Spin conditions in density-matrix bounds: CCP with C1–C2–P at 105°, (3e, 4o)

The model geometry is linear, with these bond lengths in Å: C1–C2 1.31; C2–P 1.61. From there the angle C1–C2–P is set to 105°. H is the Coulomb Hamiltonian of 3 electrons in the 4 natural orbitals of a ²A″ CASSCF/def2-SVP solution, with 12 inner orbitals (11 a′, 1 a″) kept full. This finite model is defined by its integrals in double precision, and its lower bounds say nothing about the continuum.

Orbitals (Cs labels; main atomic weights; outer means beyond the valence shells):
1 (a″): π(C1–C2, C2–P); C2 2p 49%, C1 2p 28%
2 (a″): mixed π; P 3p 71%, C1 2p 25%
3 (a″): π*(C1–C2); C1 2p 46%, C2 2p 46%
4 (a′): outer C2 s

The determinant Φ with occupations |2100⟩ and unpaired spins up lies at −416.0936 hartree. E is H's lowest doublet eigenvalue, in millihartree (mEh) from there, and −E will be called the correlation energy. How much does each way of imposing the spin tighten the lower bound, and can the bounds order the doublet and the quartet of this H?

Energy bounds are rounded outwards (lower ones down, upper ones up). The gaps and percentages that follow come from the printed numbers, and are rounded up where marked ≤.

⟨H⟩ is linear in the one- and two-electron density matrices (the moments), so its minimum under conditions that every state obeys is a lower bound, here certified in interval arithmetic. The minimizing moments are called the optimum. With annihilators a, occupations n = a†a and their total N, ⟨B†B⟩ ≥ 0 for any linear combination B of monomials aa (D), a†a† (Q) or a†a (G). For aaa (T1) or a†aa (T2), the three-electron terms cancel in ⟨B†B + BB†⟩ ≥ 0. T2′ is ⟨B†B + CC†⟩ ≥ 0, where C is of type a†aa and B adds single annihilators to it.

Full CI (11 ²A″ functions) gives a state Ψ with the leading weights |2100⟩ 0.957, |1110⟩ 0.021, |0120⟩ 0.017, |1020⟩ 0.0036, |0102⟩ 0.00095, |0210⟩ 0.00032 and occupations 1.939, 0.997, 0.062, 0.002. Ψ proves E ≤ −28.021 and is numerically exact, so a lower bound's gap to that is its own slack. The lowest quartet (⁴A″, led by |1110⟩ 1.00) is at most 230.124.

With only ⟨X(N − 3)⟩ = 0, for X = 1 or a†a, every spin is admitted. ⟨X(S_z − 1/2)⟩ = 0 admits every S ≥ 1/2. ⟨S²⟩ = 3/4 can also be put on spin-averaged moments. One can also fix ⟨S²⟩ together with any S_z of the doublet. In the top component, S_z = 1/2, which is Ψ's and has 2 ↑ and 1 ↓ electrons, ⟨S₋S₊⟩ = 3/4 − 1/2×3/2 = 0, so ⟨XS₊⟩ = 0 as well.

Lower bounds on E, with gaps over the correlation energy:
imposed | moments | DQG | DQG+T1 | DQG+T1+T2′ | seconds | ⟨S²⟩ at DQG
no spin | 53 | −30.71 (9.6%) | −28.394 (1.3%) | −28.022 (≤ 0.0036%) | 0.04/0.06/0.1 | 0.65
S², averaged | 53 | −29.670 (5.9%) | −28.264 (0.87%) | −28.022 (≤ 0.0036%) | 0.04/0.06/0.2 | 0.75
S_z = 1/2 alone | 114 | −28.022 (≤ 0.0036%) | −28.022 (≤ 0.0036%) | −28.022 (≤ 0.0036%) | 0.06/0.08/0.2 | 0.75
S², S_z = 1/2, S₊ | 114 | −28.022 (≤ 0.0036%) | −28.022 (≤ 0.0036%) | −28.022 (≤ 0.0036%) | 0.06/0.08/0.2 | 0.75

The top component closes 99.9% of the averaged DQG gap.

With averaged moments, the DQG optimum violates T1, for example on orbitals 1 [π(C1–C2, C2–P)], 2 [mixed π] and 3 [π*(C1–C2)]. Take B₁ = a₂↑a₁↓a₁↑, B₂ = a₃↓a₃↑a₂↑ and B₃ = a₃↑a₂↓a₁↑ (braces are anticommutators).
rounded mean of | averaged Ψ | DQG
{B₁†, B₁} = n₁↑n₁↓n₂↑ + (1−n₁↑)(1−n₁↓)(1−n₂↑) = 1 − n₁↑ − n₁↓ − n₂↑ + n₁↑n₁↓ + n₁↑n₂↑ + n₁↓n₂↑ | 0.4874 | 0.4930
{B₂†, B₂} = n₂↑n₃↑n₃↓ + (1−n₂↑)(1−n₃↑)(1−n₃↓) | 0.4875 | 0.4922
{B₃†, B₃} = n₁↑n₂↓n₃↑ + (1−n₁↑)(1−n₂↓)(1−n₃↑) | 0.0145 | 0.0091
{B₁†, B₂} = [n₂↑ + (1−n₂↑)]a†₁↑a†₁↓a₃↓a₃↑ = a†₁↑a†₁↓a₃↓a₃↑ | −0.1273 | −0.1409
{B₁†, B₃} = [n₁↑ + (1−n₁↑)]a†₁↓a†₂↑a₃↑a₂↓ = a†₁↓a†₂↑a₃↑a₂↓ | 0.0656 | 0.0667
{B₂†, B₃} = −[n₃↑ + (1−n₃↑)]a†₂↑a†₃↓a₂↓a₁↑ = −a†₂↑a†₃↓a₂↓a₁↑ | −0.0656 | −0.0667
For B = B₁ − B₂ − 7B₃, the last column gives ⟨B†B + BB†⟩ = 0.4930 + 0.4922 + 49×0.0091 + 2×0.1409 − 14×0.0667 − 14×0.0667 = −0.1547, against 0.1032 in the averaged Ψ.

With averaged moments, the DQG optimum violates T2, for example on orbitals 1 [π(C1–C2, C2–P)], 2 [mixed π] and 3 [π*(C1–C2)]. Take B₁ = a†₁↓a₃↓a₂↑, B₂ = a†₃↑a₂↑a₁↑ and B₃ = a†₁↓a₂↓a₁↑.
rounded mean of | averaged Ψ | DQG
{B₁†, B₁} = (1−n₁↓)n₂↑n₃↓ + n₁↓(1−n₂↑)(1−n₃↓) = n₁↓ − n₁↓n₂↑ − n₁↓n₃↓ + n₂↑n₃↓ | 0.491 | 0.495
{B₂†, B₂} = n₁↑n₂↑(1−n₃↑) + (1−n₁↑)(1−n₂↑)n₃↑ | 0.492 | 0.494
{B₃†, B₃} = n₁↑(1−n₁↓)n₂↓ + (1−n₁↑)n₁↓(1−n₂↓) | 0.019 | 0.010
{B₁†, B₂} = −[n₂↑ + (1−n₂↑)]a†₃↑a†₃↓a₁↓a₁↑ = −a†₃↑a†₃↓a₁↓a₁↑ | 0.127 | 0.141
{B₁†, B₃} = [(1−n₁↓) + n₁↓]a†₂↑a†₃↓a₂↓a₁↑ = a†₂↑a†₃↓a₂↓a₁↑ | 0.066 | 0.067
{B₂†, B₃} = [n₁↑ + (1−n₁↑)]a†₁↓a†₂↑a₃↑a₂↓ = a†₁↓a†₂↑a₃↑a₂↓ | 0.066 | 0.067
For B = B₁ + B₂ − 8B₃, the last column gives ⟨B†B + BB†⟩ = 0.495 + 0.494 + 64×0.010 + 2×0.141 − 16×0.067 − 16×0.067 = −0.233, against 0.341 in the averaged Ψ.

The quartet is bounded with averaged moments and ⟨S²⟩ = 15/4. With the top component's bounds and the two trial energies, that encloses its height above the doublet.
conditions | quartet ≥ | at least | at most
DQG | 230.123 | 230.123 − (−28.021) = 258.144 | 230.124 − (−28.022) = 258.146
DQG+T1 | 230.123 | 230.123 − (−28.021) = 258.144 | 230.124 − (−28.022) = 258.146
DQG+T1+T2′ | 230.123 | 230.123 − (−28.021) = 258.144 | 230.124 − (−28.022) = 258.146
DQG proves that the doublet is the lower of the two in these orbitals, and the last rung pins the splitting to a width of 0.002, or 0.00077% of the trial energies' difference.